A pentagon in the magnetic field B = 1.2

The vertices are (0, 0), (7, 0), (6, 3), (3, 4) and (0, 2). Bound the lowest eigenvalue λ₁ of the continuum (−i∇ − A)², with curl A = B and hard walls.

Bounds, including that on |A|, are rounded outwards (lower ones down, upper ones up). Percentages come from the printed bounds.

The flux is 1.2×21/2π = 4.01 quanta. Take A = B(−0.6y + 0.8, 0.4x − 1.4).

corner | A/B | squared
(0, 0) | (0.8, −1.4) | 2.6
(7, 0) | (0.8, 1.4) | 2.6
(6, 3) | (−1, 1) | 2
(3, 4) | (−1.6, −0.2) | 2.6
(0, 2) | (−0.4, −1.4) | 2.12

So |A| ≤ 1.62B, and by the triangle inequality no √λₙ moves faster than 1.62 per unit of B. If the bound so carried for level n exceeds Ritz value n − 1, Lehmann–Goerisch restores tight lower bounds below n. Each step thus spends at least one level. At B = 0, where Lehmann–Goerisch starts the chain from Liu's bound on a higher level, 1.0741 ≤ λ₁ ≤ 1.0742. Each row carries one bound to the next field, checks it against the Ritz value below it, and encloses λ₁ there.

at the old B | new B | carried bound | Ritz | λ₁
λ₂₈ ≥ 20.36 | 0.01 | (√20.36 − 0.0162)² ≥ 20.21 | λ₂₇ ≤ 19.76 | 1.074 to 1.075
λ₂₇ ≥ 19.44 | 0.02 | (√19.44 − 0.0162)² ≥ 19.29 | λ₂₆ ≤ 18.94 | 1.074 to 1.075
λ₂₅ ≥ 18.18 | 0.03 | (√18.18 − 0.0162)² ≥ 18.04 | λ₂₄ ≤ 17.83 | 1.074 to 1.075
λ₂₄ ≥ 17.25 | 0.04 | (√17.25 − 0.0162)² ≥ 17.11 | λ₂₃ ≤ 16.82 | 1.074 to 1.075
λ₂₂ ≥ 16.20 | 0.05 | (√16.20 − 0.0162)² ≥ 16.06 | λ₂₁ ≤ 15.88 | 1.074 to 1.075
λ₂₀ ≥ 15.25 | 0.12 | (√15.25 − 0.1134)² ≥ 14.37 | λ₁₉ ≤ 14.07 | 1.078 to 1.079
λ₁₉ ≥ 13.97 | 0.14 | (√13.97 − 0.0324)² ≥ 13.72 | λ₁₈ ≤ 13.55 | 1.079 to 1.080
λ₁₈ ≥ 13.40 | 0.15 | (√13.40 − 0.0162)² ≥ 13.28 | λ₁₇ ≤ 13.00 | 1.080 to 1.081
λ₁₇ ≥ 12.91 | 0.17 | (√12.91 − 0.0324)² ≥ 12.67 | λ₁₆ ≤ 12.44 | 1.082 to 1.083
λ₁₆ ≥ 12.35 | 0.24 | (√12.35 − 0.1134)² ≥ 11.56 | λ₁₅ ≤ 11.40 | 1.091 to 1.092
λ₁₄ ≥ 11.18 | 0.34 | (√11.18 − 0.162)² ≥ 10.12 | λ₁₃ ≤ 9.996 | 1.107 to 1.108
λ₁₃ ≥ 9.943 | 0.38 | (√9.943 − 0.0648)² ≥ 9.538 | λ₁₂ ≤ 9.440 | 1.116 to 1.117
λ₁₂ ≥ 9.393 | 0.4 | (√9.393 − 0.0324)² ≥ 9.195 | λ₁₁ ≤ 9.104 | 1.120 to 1.121
λ₁₁ ≥ 9.053 | 0.52 | (√9.053 − 0.1944)² ≥ 7.920 | λ₁₀ ≤ 7.845 | 1.152 to 1.153
λ₁₀ ≥ 7.824 | 0.57 | (√7.824 − 0.081)² ≥ 7.377 | λ₉ ≤ 7.339 | 1.168 to 1.169
λ₉ ≥ 7.267 | 0.59 | (√7.267 − 0.0324)² ≥ 7.093 | λ₈ ≤ 7.004 | 1.174 to 1.175
λ₈ ≥ 6.983 | 0.75 | (√6.983 − 0.2592)² ≥ 5.680 | λ₇ ≤ 5.618 | 1.235 to 1.236
λ₆ ≥ 5.439 | 0.91 | (√5.439 − 0.2592)² ≥ 4.297 | λ₅ ≤ 4.269 | 1.309 to 1.310
λ₅ ≥ 4.259 | 0.96 | (√4.259 − 0.081)² ≥ 3.931 | λ₄ ≤ 3.902 | 1.334 to 1.335
λ₄ ≥ 3.885 | 1.15 | (√3.885 − 0.3078)² ≥ 2.766 | λ₃ ≤ 2.741 | 1.442 to 1.443
λ₃ ≥ 2.732 | 1.2 | (√2.732 − 0.081)² ≥ 2.470 | λ₂ ≤ 1.983 | 1.47305 to 1.47309

After 21 steps with 581 quintic functions (5.5 s), 1.47305 ≤ λ₁ ≤ 1.47309, a width of 0.010% of the magnetic shift, which is about 1.47309 − 1.0741 = 0.39899. Also 1.981 ≤ λ₂ ≤ 1.983. The Landau bound λ₁ ≥ B reaches 81% of λ₁, and the diamagnetic bound, which is the field-free 1.0741, reaches 73%. Uncertified, the field-free state has the position covariance C ≈ [1.07, 0.016; 0.016, 0.425], so its shift B² det C/tr C ≈ 0.438 in the best linear gauge is 1.10 times the true one.